The lowest level of charges 3 and 3 in a plane at R = 0.24, by local energies

In atomic units and in the 2D continuum, one electron has h = −∇²/2 − 3/r₁ − 3/r₂, with the two centres fixed 0.24 apart. Bound its lowest energy E.

Final and intermediate bounds are rounded outwards (lower ones down, upper ones up), with their coefficients and those of P rounded in the safe direction. Gaps come from the printed bounds.

1. The united atom. Giving the centres 1/2 and 1/2 of the kinetic energy makes h an average of two atoms of charge 6, whose lowest level here has n = 1/2: E ≥ −6²/(1/2) = −72.

2. Separation. Put ξ = (r₁ + r₂)/0.24, η = (r₂ − r₁)/0.24, x = η² and ψ = (ξ + c)^σ·e^(−pξ)P(x), with σ = 1.44/(2p) − 1/2. Then hψ/ψ + 2p²/0.24² = (GP/P − f)/(2r₁r₂), where y = 1/(ξ + c),
f = σ[2pc + σ − 2(p(c² − 1) + c(σ − 1/2))y + (σ − 1)(c² − 1)y²] and GP = (1 − x)(p²P − 2P′ − 4xP″) + 2xP′.
By Barta's inequality, P > 0 and GP ≥ P·max f prove that h is at least −2p²/R², with R the distance between the centres. P comes from the power series, and a polynomial is nonnegative on [0, 1] if its coefficients' running sums are.
At p = 1.052, σ = 1.44/2.104 − 1/2 ≈ 0.18441, and c = 1.1 gives f ≤ 0.4609 + 0.0466y − 0.0315y² ≤ 0.4760 for 0 < y ≤ 1/2.1.
P = 1 + 0.315x has GP − 0.4760P = 0.000704 + 0.35196776x − 0.34861176x², with running sums 0.000704, 0.35267176, 0.00406.
So E ≥ −2·1.052²/0.24² ≥ −38.4273.
At p = 1.0345, σ = 1.44/2.069 − 1/2 ≈ 0.19599, and c = 1.116 gives f ≤ 0.49095 + 0.03346y − 0.03867y² ≤ 0.49819 for 0 < y ≤ 1/2.116.
P = 1 + 0.286x + 0.0197x² has GP − 0.49819P = 0.00000025 + 0.0010018215x + 0.020393993425x² − 0.021082747925x³, with running sums 0.00000025, 0.0010020715, 0.021396064925, 0.000313317.
So E ≥ −2·1.0345²/0.24² ≥ −37.1594.

3. The reverse inequality. If GP ≤ fP everywhere, ψ is a trial state with energy at most −2p²/0.24². With c = 1.116, p = 1.0306 gives f ≥ 0.496341 + 0.033118y − 0.039070y² ≥ 0.49634.
P = 1 + 0.2829x + 0.01913x² + 0.00055x³ has GP − 0.49634P = −0.00000364 − 0.000032569756x − 0.0000746918772x² − 0.0002074805688x³ − 0.000584174998x⁴, with running sums −0.00000364, −0.000036209756, −0.0001109016332, −0.000318382202, −0.0009025572.
So E ≤ −2·1.0306²/0.24² ≤ −36.8797.

Result: −37.1594 ≤ E ≤ −36.8797. Relative to the trial state's total binding, 36.8797, the gaps are 95.2% (united atom), 4.2% (P of degree 1) and 0.76% (P of degree 2). Numerical separation gives −37.1115 (uncertified), 0.0479 above the lower bound and 0.2318 below the upper. At p = 1.0345, the best functions of ξ and η would have max f ≈ 0.498098 and min GP/P ≈ 0.499580 (uncertified), where the proof has 0.49819 for both.
With the centres' own energy 9/0.24, the total lies between 0.3406 and 0.6203, at least 18.3406 above the separated limit −18.

Second case. One electron has h = −∇²/2 − 3/r₁ − 3/r₂, with the two centres fixed 0.36 apart.

1. The united atom. As in the last case.

2. Separation. Put ξ = (r₁ + r₂)/0.36, η = (r₂ − r₁)/0.36, x = η² and ψ = (ξ + c)^σ·e^(−pξ)P(x), with σ = 2.16/(2p) − 1/2. Then hψ/ψ + 2p²/0.36² = (GP/P − f)/(2r₁r₂), where y = 1/(ξ + c),
f = σ[2pc + σ − 2(p(c² − 1) + c(σ − 1/2))y + (σ − 1)(c² − 1)y²] and GP = (1 − x)(p²P − 2P′ − 4xP″) + 2xP′.
At p = 1.49, σ = 2.16/2.98 − 1/2 ≈ 0.22483, and c = 1 gives f ≤ 0.721 + 0.124y ≤ 0.783 for 0 < y ≤ 1/2.
P = 1 + 0.7x has GP − 0.783P = 0.0371 + 1.58587x − 1.55407x², with running sums 0.0371, 1.62297, 0.0689.
So E ≥ −2·1.49²/0.36² = −22201/648 ≥ −34.2609.
At p = 1.416, σ = 2.16/2.832 − 1/2 ≈ 0.26271, and c = 1.07 gives f ≤ 0.8651 + 0.0256y − 0.0280y² ≤ 0.8710 for 0 < y ≤ 1/2.07.
P = 1 + 0.567x + 0.075x² has GP − 0.8710P = 0.000056 + 0.005953752x + 0.148187448x² − 0.1503792x³, with running sums 0.000056, 0.006009752, 0.1541972, 0.003818.
So E ≥ −2·1.416²/0.36² = −6962/225 ≥ −30.9423.
At p = 1.4124, σ = 2.16/2.8248 − 1/2 ≈ 0.26466, and c = 1.07 gives f ≤ 0.86998 + 0.02497y − 0.02819y² ≤ 0.87551 for 0 < y ≤ 1/2.07.
P = 1 + 0.5596x + 0.0725x² + 0.0041x³ has GP − 0.87551P = 0.00016376 − 0.000077799904x + 0.001822516504x² + 0.007561043816x³ − 0.008178982416x⁴, with running sums 0.00016376, 0.000085960096, 0.0019084766, 0.009469520416, 0.001290538.
So E ≥ −2·1.4124²/0.36² ≥ −30.7851.

3. The reverse inequality. If GP ≤ fP everywhere, ψ is a trial state with energy at most −2p²/0.36². With c = 1.07, p = 1.4097 gives f ≥ 0.873641 + 0.024475y − 0.028300y² ≥ 0.87364.
P = 1 + 0.55681x + 0.07168x² + 0.00401x³ + 0.00011x⁴ has GP − 0.87364P = −0.00000591 − 0.0001026285471x − 0.0001190918817x² + 0.0002192193297x³ − 0.000806391351x⁴ − 0.0002185979499x⁵, with running sums −0.00000591, −0.0001085385471, −0.0002276304288, −0.0000084110991, −0.0008148024501, −0.0010334004.
So E ≤ −2·1.4097²/0.36² ≤ −30.6675.

Result: −30.7851 ≤ E ≤ −30.6675. Relative to the trial state's total binding, 30.6675, the gaps are 135% (united atom), 11.7% (P of degree 1), 0.90% (P of degree 2) and 0.38% (P of degree 3). Numerical separation gives −30.7697 (uncertified). At p = 1.4124, the best functions of ξ and η would have max f ≈ 0.875452 and min GP/P ≈ 0.876279 (uncertified), where the proof has 0.87551 for both.
With the centres' own energy 9/0.36, the total lies between −5.7851 and −5.6675, at least 12.2149 above the separated limit −18.

Third case. One electron has h = −∇²/2 − 3/r₁ − 3/r₂, with the two centres fixed 0.54 apart.

1. The united atom. As in the last case.

2. Separation. Put ξ = (r₁ + r₂)/0.54, η = (r₂ − r₁)/0.54, x = η² and ψ = (ξ + c)^σ·e^(−pξ)P(x), with σ = 3.24/(2p) − 1/2. Then hψ/ψ + 2p²/0.54² = (GP/P − f)/(2r₁r₂), where y = 1/(ξ + c),
f = σ[2pc + σ − 2(p(c² − 1) + c(σ − 1/2))y + (σ − 1)(c² − 1)y²] and GP = (1 − x)(p²P − 2P′ − 4xP″) + 2xP′.
At p = 2.2, σ = 3.24/4.4 − 1/2 ≈ 0.23636, and c = 1 gives f ≤ 1.10 + 0.13y ≤ 1.17 for 0 < y ≤ 1/2.
P = 1 + 1.8x has GP − 1.17P = 0.07 + 8.966x − 8.712x², with running sums 0.07, 9.036, 0.324.
So E ≥ −2·2.2²/0.54² = −24200/729 ≥ −33.1962.
At p = 1.96, σ = 3.24/3.92 − 1/2 ≈ 0.32653, and c = 1 gives f ≤ 1.387 + 0.114y ≤ 1.444 for 0 < y ≤ 1/2.
P = 1 + 1.19x + 0.31x² has GP − 1.444P = 0.0176 + 0.051544x + 1.131752x² − 1.190896x³, with running sums 0.0176, 0.069144, 1.200896, 0.01.
So E ≥ −2·1.96²/0.54² = −19208/729 ≥ −26.3485.
At p = 1.9373, σ = 3.24/3.8746 − 1/2 ≈ 0.33622, and c = 1.037 gives f ≤ 1.46395 + 0.01603y − 0.01682y² ≤ 1.46777 for 0 < y ≤ 1/2.037.
P = 1 + 1.142x + 0.285x² + 0.031x³ has GP − 1.46777P = 0.00136129 + 0.00475130318x − 0.00474796553x² + 0.11720378234x³ − 0.11634706999x⁴, with running sums 0.00136129, 0.00611259318, 0.00136462765, 0.11856840999, 0.00222134.
So E ≥ −2·1.9373²/0.54² ≥ −25.7417.
At p = 1.936, σ = 3.24/3.872 − 1/2 ≈ 0.33678, and c = 1.037 gives f ≤ 1.46567 + 0.01573y − 0.01683y² ≤ 1.46935 for 0 < y ≤ 1/2.037.
P = 1 + 1.1393x + 0.2837x² + 0.0305x³ + 0.0018x⁴ has GP − 1.46935P = 0.000146 + 0.0008793178x + 0.0004744674x² + 0.0033669178x³ + 0.0049848148x⁴ − 0.0067465728x⁵, with running sums 0.000146, 0.0010253178, 0.0014997852, 0.004866703, 0.0098515178, 0.003104945.
So E ≥ −2·1.936²/0.54² ≥ −25.7072.

3. The reverse inequality. If GP ≤ fP everywhere, ψ is a trial state with energy at most −2p²/0.54². With c = 1.037, p = 1.934 gives f ≥ 1.468324 + 0.015262y − 0.016856y² ≥ 1.46832.
P = 1 + 1.1361x + 0.2821x² + 0.0302x³ + 0.0018x⁴ + 0.0001x⁵ has GP − 1.46832P = −0.000164 + 0.0001040996x − 0.000877096x² − 0.0001389404x³ − 0.0026690864x⁴ + 0.0034945628x⁵ − 0.0003740356x⁶, with running sums −0.000164, −0.0000599004, −0.0009369964, −0.0010759368, −0.0037450232, −0.0002504604, −0.000624496.
So E ≤ −2·1.934²/0.54² ≤ −25.6540.

Result: −25.7072 ≤ E ≤ −25.6540. Relative to the trial state's total binding, 25.6540, the gaps are 181% (united atom), 29.4% (P of degree 1), 2.7% (P of degree 2), 0.34% (P of degree 3) and 0.21% (P of degree 4). Numerical separation gives −25.6954 (uncertified). At p = 1.936, the best functions of ξ and η would have max f ≈ 1.469321 and min GP/P ≈ 1.470370 (uncertified), where the proof has 1.46935 for both.
With the centres' own energy 9/0.54, the total lies between −9.0406 and −8.9873, at least 8.9594 above the separated limit −18.